Boundary terms in a cluster bound for the Hubbard model on the zigzag ladder at n = 1/4

Spin-½ electrons move on an infinite one-dimensional lattice. The bonds are of two types:
  α (first neighbours): j–(j+1), with t = 1
  β (second neighbours): j–(j+2), with t = −1
Each site has four bonds.

  H = −Σ_bonds t T_ij + Σ_sites U d_i,

with T_ij = Σ_σ (c†_iσ c_jσ + h.c.), n_i = n_i↑ + n_i↓ and d_i = n_i↑ n_i↓. Here U = 4. There are n = 1/4 electrons per site, and e is the ground-state energy per site.

Take 5 consecutive sites, numbered 1 to 5. Which equalities between the means of equivalent operators raise its lower bound on e most, starting from equal weights?

Bounds are rounded outwards (lower ones down, upper ones up), and a tiny safety margin can shift even round values. Gaps and percentages come from the printed numbers.

Averaging a ground state over the lattice's symmetries keeps its energy and gives equivalent terms equal means. So if a cluster operator h has the same total coefficient, for each type of term, as one cell of H − μ Σ n_i, then e − 0.25μ = ⟨h⟩, which is at least the lowest level λ of h over all sectors of particle number and Sᶻ. Each bound has its own best μ, and a cluster's means refer to a mixture of the lowest states of h with the right density. The cluster has the bonds α 12 23 34 45, β 13 24 35. Equal weights give
  h = −0.25(T_12 + T_23 + T_34 + T_45) + (1/3)(T_13 + T_24 + T_35) + 0.8(d_1 + d_2 + d_3 + d_4 + d_5) − μ[0.2(n_1 + n_2 + n_3 + n_4 + n_5)],
and e ≥ −0.5969 at μ ≈ −2.34. The largest sector has 100 states. Some of the means that should agree are (uncertified)
  T_12 0.026, T_23 0.122;
  T_13 −0.694, T_24 −0.181;
  n_1 0.248, n_2 0.104, n_3 0.545.

Upper bounds come from trial states. Uncorrelated sites, filled at random so as to minimize just the on-site terms, have energy 0. A Hartree–Fock state (local spins up to 0.12, a net spin of 0.12 per site) gives e ≤ −0.5160. Matrix-product states of bond dimension 16, 40 and 100 give e ≤ −0.5140, −0.5214 and −0.5239. A gap is the distance from a lower bound to −0.5239, relative to the energy 0.5239 gained over the uncorrelated sites.

If operators F and G are equivalent in the lattice, a multiple of F − G may be added to h, and the best one forces ⟨F⟩ = ⟨G⟩. Below, operators are averaged over the permutations generated by (1 5)(2 4). For the five types of operator whose means disagree most, among simple ones on up to three orbitals, imposing just the most violated relation gives
  T_24 − T_13, with mean 0.513: e ≥ −0.5924;
  n_3 − n_2, with mean 0.441: e ≥ −0.5908;
  T_23 − T_12, with mean 0.096: e ≥ −0.5953;
  n_2 T_14 − n_3 T_14, with mean 0.041: e ≥ −0.5903;
  n_3 T_12 − n_2 T_34, with mean 0.033: e ≥ −0.5941.
Each step below makes such trials and keeps the best, reoptimizing all coefficients.
step | F | G | ⟨F⟩, ⟨G⟩ before | both after | lower bound | its rise as a share of the starting gap
1 | n_2 T_14 | n_3 T_14 | −0.016, −0.057 | −0.040 | −0.5903 | 9.0%
2 | n_3 | n_2 | 0.534, 0.121 | 0.290 | −0.5846 | 7.8%
3 | T_13 | T_24 | −0.380, −0.542 | −0.444 | −0.5665 | 25%
4 | T_12 | T_23 | 0.199, 0.047 | 0.125 | −0.5626 | 5.3%

Step 1 brings in operators that h did not contain. Rounded to three decimals, which removes step 1, the final certificate, at μ = −2.25, adds to h
  0.475(n_3 − n_2) + 0.233(T_13 − T_24) + 0.05(T_12 − T_23).
With 0, 1, 2, … electrons the lowest levels are about 0.000, −0.0003, −0.00003, 0.13, 0.37, 0.95, 1.73, 2.82, 4.09, 6.17, 8.50. The proved minimum gives e ≥ −0.0003 − 2.25 × 0.25 = −0.5628. A separate certificate, not shown, has less rounded coefficients, and its own minimum over all particle numbers gives −0.5626.

Optimizing the weights of H's terms imposes 6 relations and gives −0.5626. Whole families, with S_i the spin at i, P_ij = c†_i↑ c†_i↓ c_j↓ c_j↑ + h.c., X_ij = Σ_σ (c†_iσ c_jσ + h.c.) n_i,−σ, Y_ij = Σ_σ (c†_iσ c_jσ + h.c.)(n_i,−σ − n_j,−σ)², S_ij = ½ c†_i σ c_j + h.c. (σ being the Pauli matrices) and R_kij = c†_k↑ c†_k↓ (c_i↓ c_j↑ + c_j↓ c_i↑) + h.c., add next to nothing to that. The trials were of n_i n_j, S_i·S_j, P_ij, X_ij, Y_ij, n_i d_j, d_i d_j, n_k T_ij, S_k·S_ij, R_kij, d_k T_ij, n_k n_i n_j, n_k S_i·S_j and d_k S_i·S_j, alone and in combination.

The gap 0.0387 of the best bound splits among the terms of H by the difference of their uncertified means:
term | coefficient per site | mean in the bound | in the best trial state | part of the gap
d_i | 4 | 0.0000 | 0.0022 | 0.009
T_ij on α bonds | −1 | 0.1250 | 0.1268 | −0.002
T_ij on β bonds | 1 | −0.4375 | −0.4058 | 0.032

Result: −0.5626 ≤ e ≤ −0.5239, a gap of 7.4%. The lower bound comes from the separate certificate for step 4. The best mean-field energy found, −0.5160, is too high by 0.0079 to 0.0466.